A sum of squares for a Heisenberg magnet on an open chain of four sites

Site i has spin sᵢ and spin vector Sᵢ (ħ = 1). Enclose the lowest eigenvalue E₀ of
  (a) H = −S₁·S₂ + 2S₂·S₃ − S₃·S₄, with all spins 1/2
  (b) H = S₁·S₂ + S₂·S₃ + S₃·S₄, with all spins 1/2
  (c) H = 5S₁·S₂ + S₂·S₃ + 5S₃·S₄, with all spins 1/2

Bounds are rounded outwards (lower ones down, upper ones up). Percentages come from the rounded numbers as printed.

(a) The aim is to write the energy as a constant plus squares A†A, whose means cannot be negative. Write [i j] for 4Sᵢ·Sⱼ. For spins ½, [i j]² = 3 − 2[i j] and [i j][j k] + [j k][i j] = 2[i k]. H is unchanged by the site permutation (1 4)(2 3). Average the ground state over the group that this generates, and write ≃ between operators that then have equal means. Let K = 4H ≃ −2[1 2] + 2[2 3], and take
  A₁ = 16 − 3[1 2] + [1 3] + 5[2 3]
    A₁² = 361 − 104[1 2] + 104[2 3]
Let W = A₁², and compare it with the energy term by term:
operator | coefficient in W | in 60K
[1 2] | −104 | −120
[2 3] | 104 | 120
1 | 361 | 0
So 60K ≃ W − 361 − 16[1 2] + 16[2 3]. As ⟨W⟩ ≥ 0 and each bracket is −3 or 1, 4E₀ ≥ (−361 − 16 − 48)/60 = −85/12 ≥ −7.0834.

For an upper bound, take a + 3b, where a = (1,3)(2,4), b = (1,4)(2,3) are products of singlets (↑↓ − ↓↑)/√2. Between two of them, Sᵢ·Sⱼ is −3/4 or 3/4 times the overlap if their bonds link i to j in an odd or even number of steps, and otherwise 0. So
  ⟨a|H|a⟩ = (3/4)(0) = 0
  ⟨a|b⟩ = 1/2, ⟨a|H|b⟩ = (3/8)(−1 − 2 − 1) = −3/2
  ⟨b|H|b⟩ = (3/4)(−2) = −3/2
and ⟨H⟩ = [6·(−3/2) + 9·(−3/2)]/[1 + 6·(1/2) + 9] = −45/26 ≤ −1.7307.

Hence −1.7709 ≤ E₀ ≤ −1.7307, a gap of 2.3% of the trial energy's depth below the spectrum's mean (at 0). Numerically (uncertified) E₀ ≈ −1.7321, so the lower bound has 97% of the slack.

(b) Average as before. Let K = 4H ≃ 2[1 2] + [2 3], and take
  A₁ = 7 + [2 3] + 2[3 4]
    A₁² = 64 + 12[2 3] + 20[3 4] + 4[2 4] ≃ 64 + 12[2 3] + 20[1 2] + 4[1 3]
Let W = A₁²:
operator | in W | in 12K
[1 2] | 20 | 24
[2 3] | 12 | 12
[1 3] | 4 | 0
1 | 64 | 0
So 12K ≃ W − 64 + 4[1 2] − 4[1 3]. Thus 4E₀ ≥ (−64 − 12 − 4)/12 = −20/3 ≥ −6.6667.

For an upper bound, take 3a − b, where a = (1,2)(3,4), b = (1,4)(2,3). So
  ⟨a|H|a⟩ = (3/4)(−1 − 1) = −3/2
  ⟨a|b⟩ = −1/2, ⟨a|H|b⟩ = (−3/8)(−1 − 1 − 1) = 9/8
  ⟨b|H|b⟩ = (3/4)(−1) = −3/4
and ⟨H⟩ = [9·(−3/2) − 6·(9/8) − 3/4]/[9 − 6·(−1/2) + 1] = −21/13 ≤ −1.6153.

Hence −1.6667 ≤ E₀ ≤ −1.6153, a gap of 3.2% of the trial energy's depth below the spectrum's mean (at 0). Numerically E₀ ≈ −1.6160, so the lower bound has 99% of the slack.

(c) Average as before. Let K = 4H ≃ 10[1 2] + [2 3], and take
  A₁ = 5 + 5[2 3] + 6[2 4] + 2[3 4]
    A₁² = 220 + 24[2 3] + 8[2 4] + 72[3 4] ≃ 220 + 24[2 3] + 8[1 3] + 72[1 2]
Let W = A₁²:
operator | in W | in 24K
[1 2] | 72 | 240
[2 3] | 24 | 24
[1 3] | 8 | 0
1 | 220 | 0
So 24K ≃ W − 220 + 168[1 2] − 8[1 3]. Thus 4E₀ ≥ (−220 − 504 − 8)/24 = −61/2 = −30.5.

For an upper bound, take the state with
  the singlets S₁·S₂ = S₃·S₄ = −3/4
A bond between separate factors of the state gives ⟨Sᵢᶻ⟩⟨Sⱼᶻ⟩. This gives ⟨H⟩ = 5·(−3/4) + 5·(−3/4) = −15/2 = −7.5.

Hence −7.625 ≤ E₀ ≤ −7.5, a gap of 1.7% of the trial energy's depth below the spectrum's mean (at 0). Numerically E₀ ≈ −7.5197, so the lower bound has 84% of the slack.